Stretching zero-point energy of TeCl₂

Consider the 2 bonds of TeCl₂, leaving out all other motion: 1 and 2 are Te–Cl (2.350 Å, a = 1.47 Å⁻¹). With Δrᵢ a bond's extension and aᵢ its Morse parameter, let xᵢ = aᵢΔrᵢ ∈ ℝ, pᵢ = −i∂/∂xᵢ and yᵢ = 1 − exp(−xᵢ). Wilson's kinetic matrix and B3LYP/def2-TZVPP force constants, rounded and without couplings under 0.4%, give symmetric matrices g and f. In cm⁻¹, H = p·gp + y·fy, with

p·gp = 1.32(p₁² + p₂²) − 0.098p₁p₂,
y·fy = 24800(y₁² + y₂²) + 4000y₁y₂.

Bound its lowest eigenvalue E. All claims are about this model, not about experiment.

Bounds, including any figure marked "at least" or "at most", are rounded outwards (lower ones down, upper ones up); within lower bounds, ε and d·η/2 are rounded up, and the bonds' energies down, while the full N is shrunk slightly. The percentages below come from the printed numbers.

Uncoupled, each bond would be a Morse oscillator with energy √(gᵢᵢfᵢᵢ) − gᵢᵢ/4, in all 2·180.6009 = 361.2018. Since |2gᵢⱼpᵢpⱼ| ≤ ε(gᵢᵢpᵢ² + gⱼⱼpⱼ²) for ε = |gᵢⱼ|/√(gᵢᵢgⱼⱼ), and likewise for f, paying for the cross terms leaves the shares (0.962, 0.962) of the gᵢᵢ and (0.919, 0.919) of the fᵢᵢ. So E ≥ 2·169.8 = 339.6, and with one quantum in bond 1 the next level is at least 677.3.

Completing a square with any vector field F(x) gives p·gp ≥ div F − F·g⁻¹F. Take F = N(y − η) for a matrix N with diagonal d, so that div F = Σdᵢ(1 − yᵢ), and put η = f⁻¹d/2. What remains is a quadratic form, and

E ≥ tr N − d·η/2 whenever f − Nᵀg⁻¹N ⪰ 0.

For N = diag(176.6, 176.6) that matrix has the pivots 1140, 37.2, and E ≥ 353.2 − 0.59. The choice N = √(gf) makes the matrix vanish. Its trace is half the sum of the harmonic frequencies 353.3, 369.1, which before their rounding is at least 361.23367. It has d = (180.62, 180.62) and η = (0.00337, 0.00337), whose unrounded values give d·η/2 ≤ 0.60863. A rounded version that passes the test exactly is N = [180.61, 3.94; 3.94, 180.61], which gives 360.611.

From above, take the product of exp(−bᵢ(1 − mᵢ)xᵢ + bᵢyᵢ), with b = (137.1, 137.1) and means ⟨y⟩ = m = (0.00338, 0.00338). Its energy is 180.360 (kinetic) + 180.278 (variances) + 0.612 (m·fm). Ritz's method multiplies it by polynomials in y. Each distance below is to the best opposite bound, 360.625868 or 360.625869, relative to the anharmonic correction 0.60863.

method | bound | distance | time
N diagonal | ≥ 352.61 | 1320% | 20 ms
N full (4 entries) | ≥ 360.62504 | 0.14% | 1 ms
degree 0 (1 function) | ≤ 361.26 | 104% | 10 ms
degree 2 (6 functions) | ≤ 360.6286 | 0.45% | 10 ms
degree 4 (15 functions) | ≤ 360.625883 | 0.0025% | 10 ms
degree 6 (28 functions) | ≤ 360.625869 | 0.00016% | 10 ms

Temple's inequality, with the variance 9.719×10⁻⁵ at degree 6 and the next level's bound 677.3, gives E ≥ 360.625868. That beats the full N. So 360.625868 ≤ E ≤ 360.625869 for TeCl₂, and the uncoupled value is too high by at least 0.57.

Relative to the diagonal, bonds 1 and 2 are coupled by −0.037 in g and 0.081 in f, and their y's have correlation −0.059 in the Ritz state. Ignoring it costs at most 8.1 from below (N diagonal) and at most 0.64 from above (a product).

Gaps and ratios use the printed bounds unless stated. Intermediate decimals and uncertified values are each rounded from full precision. The final lower bound is from Temple's inequality. The rounded N that is printed proves less.